The one-dimensional soft-Coulomb model of [H–He–H]⁺

Three electrons on a continuous line repel by w(r) = 1/√(r² + 2.25), in atomic units. Fixed nuclei of charges 1, 2 and 1 at x = −2.5, 0 and 2.5 attract each with v(x) = −1/√((x + 2.5)² + 2.25) − 2/√(x² + 2.25) − 1/√((x − 2.5)² + 2.25). E is the lowest doublet, and E′ the lowest quartet. Nuclear repulsion is not included.

Bounds, including those on v and orbital energies, are rounded outwards (lower ones down, upper ones up). Gaps come from the printed numbers.

Cutting the line at ±13 with Neumann conditions can only lower E, and v ≥ −0.312 outside. With one, two or three electrons out there, their repulsion dropped and the rest bounded as below, the energy is at least −3.045 − 0.312 = −3.357, −1.769 − 2 × 0.312 = −2.393 or −3 × 0.312 = −0.936. So a lower bound for |x| < 13 holds on the whole line, up to −3.357.

At the nuclei, v(0) = −1/√8.5 − 4/3 − 1/√8.5 = −2.019 and v(2.5) = −1/√27.25 − 2/√8.5 − 2/3 = −1.544. Inside the cuts, orbitals 1 to 4 have energies of at least −1.769, −1.390, −1.104, −0.828. Dropping w gives E ≥ −2 × 1.769 − 1.390 = −4.928.

A preliminary trial state gives E ≤ −3.72. Bazley's inequality w ≥ P[P(w + c)⁻¹P]⁻¹P − c holds for any projection P and shift c > 0. If P keeps the orbital products with energy under the cutoff −3.72 + 3c, all others stay at or above −3.72, and a finite matrix gives the bound. Projected singly, the pairs in the orbitals (1,1,2), even or odd under exchange, would trade means for harmonic means:
pair | number | ⟨w⟩ | 1/⟨1/(w + 0.02)⟩ − 0.02
(1,1) even | 1 | 0.516 | 0.479
(1,2) odd | 1.5 | 0.421 − 0.070 ≈ 0.351 | 0.319
(1,2) even | 0.5 | 0.421 + 0.070 ≈ 0.491 | 0.447
First order is about −4.928 + 0.516 + 1.5 × 0.351 + 0.5 × 0.491 ≈ −3.640. The cutoff −3.66 keeps 20 doublets and gives −3.734. The best trial state's main configurations in the first eight orbitals have these uncertified weights.
orbitals | energy | in that matrix's lowest state | in the best trial state
(1,1,2) | −2 × 1.769 − 1.390 = −4.928 | 0.8602 | 0.8533
(1,2,3) | −1.769 − 1.390 − 1.104 = −4.263 | 0.0757 | 0.0783
(1,1,4) | −2 × 1.769 − 0.828 = −4.366 | 0.0631 | 0.0655
(1,3,4) | −1.769 − 1.104 − 0.828 = −3.701 | 0.0008 | 0.0008
(2,2,4) | −2 × 1.390 − 0.828 = −3.608 | left out | 0.0007
(2,3,3) | −1.390 − 2 × 1.104 = −3.598 | left out | 0.0005
all others | – | 0.0002 | 0.0009

Rayleigh–Ritz with walls at ±13 gives upper bounds, and gaps are relative to w's effect, 1.20.
c | cutoff | Neumann states | lower | upper | gap | time
0.02 | −3.66 | 20 | −3.734 | −3.722 | 1.0% | 0.12 s
0.2 | −3.12 | 58 | −3.7268 | −3.7241 | 0.23% | 0.15 s
0.5 | −2.22 | 212 | −3.72533 | −3.72480 | 0.044% | 0.22 s
1 | −0.72 | 878 | −3.725015 | −3.724939 | 0.0063% | 1.0 s
So −3.725015 ≤ E ≤ −3.724939. Removing electrons in turn (the least spin is lowest, by Lieb–Mattis) leaves [H–He–H]²⁺ in [−3.04457, −3.04456], costing 0.680369 to 0.680455, then [H–He–H]³⁺ in [−1.76888, −1.76887], costing 1.27568 to 1.27570.

The same method encloses the other state.
state | bound without w (inside the cuts) | main orbitals and weight | lower | upper | minus E
lowest quartet | −4.263 | (1,2,3), 89% | −3.361392 | −3.361368 | [0.363547, 0.363647]

Moving the three nuclei gives:
spacings | nuclear repulsion | that plus E | E′ − E
1.5, 1.5 | 4w(1.5) + w(3) = 2.1838 | [−1.95848, −1.95833] | [0.56950, 0.56982]
2, 2 | 4w(2) + w(4) = 1.8341 | [−2.09748, −2.09718] | [0.46224, 0.46268]
2.5, 2.5 | 4w(2.5) + w(5) = 1.5635539 | [−2.161462, −2.161385] | [0.363547, 0.363647]
3, 3 | 4w(3) + w(6) = 1.3543 | [−2.17965, −2.17947] | [0.27939, 0.27965]
4, 4 | 4w(4) + w(8) = 1.0592 | [−2.15549, −2.15519] | [0.16128, 0.16170]
So along this path the total has a local minimum between (2.5, 2.5) and (4, 4).